Weighted Anderson clusters for the spin-(2, ½, ½) Heisenberg triangular tube

Each cell n ∈ ℤ has spins aₙ, bₙ and cₙ of lengths 2, ½ and ½ (ħ = 1), and

H = Σₙ [aₙ·aₙ₊₁ + bₙ·bₙ₊₁ + cₙ·cₙ₊₁ + aₙ·bₙ + bₙ·cₙ + aₙ·cₙ].

Bound the ground-state energy per cell, e, by sharing each coupling among its copies in a finite cluster, equally and then optimally.

Gaps come from the printed, rounded bounds.

If the translates of K add up to H, then e is at least K's lowest level. All bounds are verified and rounded outwards. On the consecutive sites a₁, b₁, c₁, a₂, b₂, c₂ (written a₁…c₂), equal shares give

K = a₁·a₂ + b₁·b₂ + c₁·c₂ + (1/2) (a₁·b₁ + a₂·b₂ + b₁·c₁ + b₂·c₂ + a₁·c₁ + a₂·c₂).

The lowest sectors of K begin at −(27 + 2√15)/4 ≈ −8.6865 for total spin 0 (6 multiplets), −7.950 for 1 (14), −6.568 for 2 (16) and −4.521 for 3 (15). So e ≥ −8.687.

On a₁…a₃, equal shares give

K = (1/2) (a₁·a₂ + a₂·a₃ + a₁·b₁ + a₂·b₂ + b₁·c₁ + b₂·c₂ + a₁·c₁ + a₂·c₂) + b₁·b₂ + c₁·c₂.

The lowest sectors of K begin at −5.668 for total spin 0 (16 multiplets), −6.755 for 1 (45), −7.8371 for 2 (62) and −6.609 for 3 (61). So e ≥ −7.838.

The lowest multiplet has ⟨a₁·a₂⟩ = −4.76 and ⟨a₂·a₃⟩ = −4.86; ⟨a₁·b₁⟩ = −1.16 and ⟨a₂·b₂⟩ = −1.06; ⟨a₁·c₁⟩ = −1.16 and ⟨a₂·c₂⟩ = −1.06. To first order, moving part of a positive coupling to a copy with a higher mean raises the level. Optimizing and rounding gives

K = 0.5 a₁·a₂ + 0.5 a₂·a₃ + b₁·b₂ + c₁·c₂ + 0.25 a₁·b₁ + 0.75 a₂·b₂ + 0.5 b₁·c₁ + 0.5 b₂·c₂ + 0.25 a₁·c₁ + 0.75 a₂·c₂.

The lowest sectors of K begin at −5.695 for total spin 0, −6.753 for 1, −7.808 for 2 and −6.978 for 3. So e ≥ −7.808.

Matrix-product states of bond dimension χ give e ≤ −6.979 (χ = 2), −7.159 (χ = 4), −7.280 (χ = 8), −7.327 (χ = 16), −7.341 (χ = 32) and −7.344 (χ = 48). For 7 of the 13 clusters tried, picked by their results, the table has the lower bound with equal shares, that level's total spin, and the bound with optimized shares. A gap is the distance to −7.344 as a fraction of |e| ≈ 7.344.

cluster | spins | states | equal shares | total spin | gap | optimized | gap | time
a₁…c₂ | 6 | 400 | −8.687 | 0 | 18% | −8.687 | 18% | 0.02 s
a₁…a₃ | 7 | 2000 | −7.838 | 2 | 6.7% | −7.808 | 6.3% | 0.1 s
b₁…c₃ | 8 | 1600 | −8.527 | 0 | 16% | −8.298 | 13% | 0.1 s
a₁…b₃ | 8 | 4000 | −7.830 | 3/2 | 6.6% | −7.738 | 5.4% | 0.3 s
c₁…a₄ | 8 | 4000 | −7.751 | 5/2 | 5.5% | −7.727 | 5.2% | 0.2 s
b₁…a₄ | 9 | 8000 | −7.765 | 2 | 5.7% | −7.628 | 3.9% | 0.3 s
b₁…b₄ | 10 | 16000 | −7.842 | 3/2 | 6.8% | −7.626 | 3.8% | 1 s

So −7.626 ≤ e ≤ −7.344. The lower bound comes from the row b₁…b₄, whose shares are listed below.

On b₁…b₄, the rounded shares below, listed from left to right, prove e ≥ −7.626. At the optimum, some state of the lowest level gives all copies of a term one mean. The means are uncertified.

term | copies' means at equal shares | new shares | common mean at the optimum | trial state
aₙ·aₙ₊₁ | −4.74, −4.83 | 0.52, 0.48 | −4.736 | −4.494
bₙ·bₙ₊₁ | −0.02, −0.37, −0.34 | 0.4, 0.5, 0.1 | −0.352 | −0.336
cₙ·cₙ₊₁ | −0.13, −0.36 | 0.47, 0.53 | −0.358 | −0.336
aₙ·bₙ | −1.27, −1.06, −1.35 | 0.3, 0.67, 0.03 | −1.196 | −1.199
bₙ·cₙ | −0.72, 0.21, 0.22 | 0.19, −0.68, 1.49 | 0.214 | 0.218
aₙ·cₙ | −1.30, −1.19 | 0.35, 0.65 | −1.196 | −1.198

With coupling J on aₙ·cₙ, the cluster a₁…a₃ has these rounded best shares. The upper bounds use χ ≤ 16.

J | equal-share bound | shares of aₙ·aₙ₊₁ | aₙ·bₙ | bₙ·cₙ | aₙ·cₙ | e ≥ | e ≤
0.25 | −7.314 | 0.5, 0.5 | 0.2, 0.8 | 0.3, 0.7 | 0.1, 0.15 | −7.298 | −6.629
0.5 | −7.392 | 0.5, 0.5 | 0.2, 0.8 | 0.3, 0.7 | 0.1, 0.4 | −7.372 | −6.785
1.5 | −8.444 | 0.5, 0.5 | 0.25, 0.75 | 0.25, 0.75 | 0.5, 1 | −8.414 | −7.960
2 | −9.109 | 0.5, 0.5 | 0.25, 0.75 | 0.25, 0.75 | 0.5, 1.5 | −9.078 | −8.634